The lowest Pᵉ level of four bosons on a centre of charge 7, from its neighbours in Z

Four identical spinless bosons of unit mass and charge −1 move around a fixed charge Z = 7. In the continuum and in atomic units, H = Σᵢ(pᵢ²/2 − 7/rᵢ) + Σᵢ<ⱼ 1/rᵢⱼ. The sector Pᵉ has L = 1 and even parity, with multiplets at E₁ ≤ E₂ ≤ …. Separate calculations give lower bounds on E₁ for two other values of the attracting charge Z, and for each a trial state with kinetic energy at most T, ⟨Σ1/rᵢ⟩ at least A and repulsion at most B:
Z | E₁ ≥ | T | A | B
6 | −34.9484 | 34.9474 | 12.7190 | 6.4194
10 | −104.7050 | 104.7036 | 22.1600 | 12.1934
What do these prove about E₁ at Z = 7, with no new integrals?

Bounds are rounded outwards (lower ones down, upper ones up), with square roots rounded up, and E₁/Z² and the level without repulsion down. Gaps come from the printed bounds.

E₁ is a minimum over states, so each row gives an upper bound T − 7A + B. Shrinking all lengths by s makes that s²T − s(7A − B), whose least value is −(7A − B)²/(4T).
From Z = 6: 7A − B = 82.6136, so E₁ ≤ −47.6662 as it stands, and E₁ ≤ −48.8234 at s ≈ 1.1820.
From Z = 10: 7A − B = 142.9266, so E₁ ≤ −38.2230 as it stands, and E₁ ≤ −48.7758 at s ≈ 0.6825.

Without repulsion the sector begins with 1s²2p3p at −57.8473, so E₁ ≥ −(85/72)Z² ≥ −57.8473. Gaps below are measured from −48.8234, relative to the 9.0239 between these two.

1. In lengths 1/Z, H/Z² has a unit attracting charge and a positive repulsion of strength 1/Z. So E₁/Z² can only rise as Z falls, and E₁ ≥ (7/10)² × (−104.7050) ≥ −51.3055, a gap of 28%.
2. A minimum of linear functions of Z is concave, and lies above its chords. As 7 = (3/4)·6 + (1/4)·10, E₁ ≥ (3/4)(−34.9484) + (1/4)(−104.7050) ≥ −52.3876, a gap of 39%. Even −(85/72)Z² alone would lose (85/72) × 1 × 3 = 3.54 to this chord, against the 3.56 lost here.
3. Likewise E₁/Z² is concave in 1/Z. As 1/7 = (9/14)/6 + (5/14)/10, E₁ ≥ 49[(9/14)(−0.9707889) + (5/14)(−1.0470500)] ≥ −48.9033, a gap of 0.89%.
4. By the dilation above, √(−E₁) is a maximum of the linear functions (ZA − B)/(2√T), so it's convex in Z. Then √(−E₁) ≤ (3/4) × 5.911718 + (1/4) × 10.232547, and E₁ ≥ −48.8871, a gap of 0.71%.
5. Its slope never exceeds the limit √(85/72), so Z = 6 alone gives √(−E₁) ≤ 5.911718 + 1 × 1.086534, and E₁ ≥ −48.9756, a gap of 1.7%.

Thus −48.8871 ≤ E₁ ≤ −48.8234, by step 4. Uncertified, an interpolation of separate variational energies at Z = 4, 6, 10 and 18 gives E₁ ≈ −48.8461, and step 4 with those energies as inputs gives −48.8858. So of the gap of 0.0637, about 0.0227 is in the borrowed trial state, 0.0397 in the chord and 0.0013 in the given lower bounds.